A one-dimensional cluster A₂BC with contact forces

The real line holds two bosons A of mass 1, one particle B of mass 9 and a fixed centre C. H = Σpᵢ²/2mᵢ + Σgᵢⱼδ(xᵢ − xⱼ) over six pairs (ħ = 1), where g(AA) = −1, g(AB) = 2, g(AC) = −3 and g(BC) = −3. Is A₂BC stable, and where is the bottom E of its spectrum?

Decimal bounds, including those on the margin of stability, are rounded outwards (lower ones down, upper ones up). Percentages come from the printed bounds.

A pair of reduced mass μ has the cusp exp(−κ|x|), with κ = −μg: κ(AA) = 1 × 1/2 = 1/2, κ(AB) = −2 × 9/10 = −9/5, κ(AC) = 3 × 1 = 3 and κ(BC) = 3 × 9 = 27. So A₂ is bound at −½ × 1/2 × 1 = −1/4, AC is bound at −½ × 3 × 3 = −9/2 and BC is bound at −½ × 27 × 3 = −81/2.

Share each particle's kinetic energy equally among its attractive pairs (two for A, one for B), which then have reduced masses μ(AA) = 1, μ(AC) = 2 and μ(BC) = 9. Dropping the AB repulsion leaves E ≥ −Σμg²/2 = −59.

Barta: E is at least the least Hψ/ψ of any positive ψ. The product ψ of the six cusps cancels every δ, and decays in each gap at the rate a = Σκ of the pairs spanning it. With vᵢ = −∂ᵢ ln ψ/mᵢ, the six orderings up to reflection have
ordering | a | v | Hψ/ψ = −Σ½mv² | probability, rounded to sum to 1
AABC | 17/10, 12/5, 33 | −17/10, −7/10, −17/5, 0 | −289/200 − 49/200 − 2601/50 = −5371/100 | 0.2358
AACB | 17/10, 12/5, 117/5 | −17/10, −7/10, 0, 13/5 | −289/200 − 49/200 − 1521/50 = −3211/100 | 0.3325
ABAC | 17/10, 287/10, 33 | −17/10, −3, −43/10, 0 | −289/200 − 81/2 − 1849/200 = −5119/100 | 0.0197
ABCA | 17/10, 287/10, 17/10 | −17/10, −3, 0, 17/10 | −289/200 − 81/2 − 289/200 = −4339/100 | 0.3828
ACAB | 17/10, 287/10, 117/5 | −17/10, 0, 53/10, 13/5 | −289/200 − 2809/200 − 1521/50 = −4591/100 | 0.0278
BAAC | 117/5, 287/10, 33 | −13/5, −53/10, −43/10, 0 | −1521/50 − 2809/200 − 1849/200 = −5371/100 | 0.0014
The least value, in AABC and BAAC, proves E ≥ −5371/100 = −53.7100. The probabilities go as 1/Πa, and averaging with their unrounded values gives E ≤ −42.3111.

The v need not be a gradient. Squaring ∂ᵢ + mᵢvᵢ proves E ≥ −max Σ½mv² whenever the separation speeds of two neighbours, before and after their exchange, add up to at least −2g: 2 for AA, −4 for AB, 6 for AC and 6 for BC. The centre C keeps v = 0. The optimum rounds to this, with v reversed and negated in mirror images.
ordering | v | Σ½mv²
AABC | −1.79, −0.79, −3.01, 0 | 42.68455
AACB | −2.04, −1.04, 0, 2.99 | 42.85205
ABAC | −1.57, −2.65, −4.43, 0 | 42.64615
ABCA | −1.44, −3, 0, 1.57 | 42.76925
ACAB | −1.9, 0, 4.96, 2.52 | 42.6826
BAAC | −2.18, −5.1, −4.1, 0 | 42.7958
In ABCA, for instance, AB has −1.56 − 2.44 = −4 with BACA, BC has 3 + 3 = 6 with ACBA and CA has 1.57 + 4.43 = 6 with ABAC. Hence E ≥ −42.85205.

For an upper bound, let the rate in a gap depend freely on the two groups that it separates: a = 1.7 for A–ABC, 25.3 for B–A₂C, 31.3 for C–A₂B, 2.7 for A₂–BC and 28.6 for AB–AC.
ordering | probability, rounded to sum to 1 | v | Σ½mv² | contacts Σga
AABC | 0.2385 | −1.7, −1, −143/45, 0 | 47.39 | −1.7 + 5.4 − 93.9 = −90.2
AACB | 0.2951 | −1.7, −1, 0, 253/90 | 37.51 | −1.7 − 8.1 − 75.9 = −85.7
ABAC | 0.0225 | −1.7, −269/90, −2.7, 0 | 45.29 | 3.4 + 57.2 − 93.9 = −33.3
ABCA | 0.4145 | −1.7, −269/90, 0, 1.7 | 43.09 | 3.4 − 85.8 − 5.1 = −87.5
ACAB | 0.0279 | −1.7, 0, 3.3, 253/90 | 42.45 | −5.1 − 85.8 + 50.6 = −40.3
BAAC | 0.0015 | −253/90, −3.3, −2.7, 0 | 44.65 | 50.6 − 28.6 − 93.9 = −71.9
The unrounded entries give E ≤ −42.5526, and sums of 3, 8 and 24 such functions, with identical particles told apart and then symmetrized, give −42.6237, −42.6662 and −42.6793 (0.90 s).

Against E ≤ −42.6793, relative gaps are 38% for shared kinetic energy, 26% for Barta and 0.20% for the unrounded v, whose bound is −42.7655 (10 ms). Dropping the AB repulsion lowers that to −51.186. Uncertified, the optimum's multipliers (and the trial state) give probability 0.453 (0.427) to ABCA, 0.259 (0.279) to AACB and 0.234 (0.243) to AABC, the trial state's three likeliest orderings, while ⟨δ⟩ is 0.99 (0.96) for AA, 1.29 (1.31) for AB, 1.56 (1.53) for AC and 26.79 (26.79) for BC.

The same bound on the fragments gives thresholds of at least −41.2329 for A + ABC, −163/4 for A₂ + BC, at least −10.6879 for B + A₂C, −9/2 for AB + AC and at least −0.2501 for C + A₂B. So A₂BC is stable, by at least 1.4464, or about 3.4% of |E|.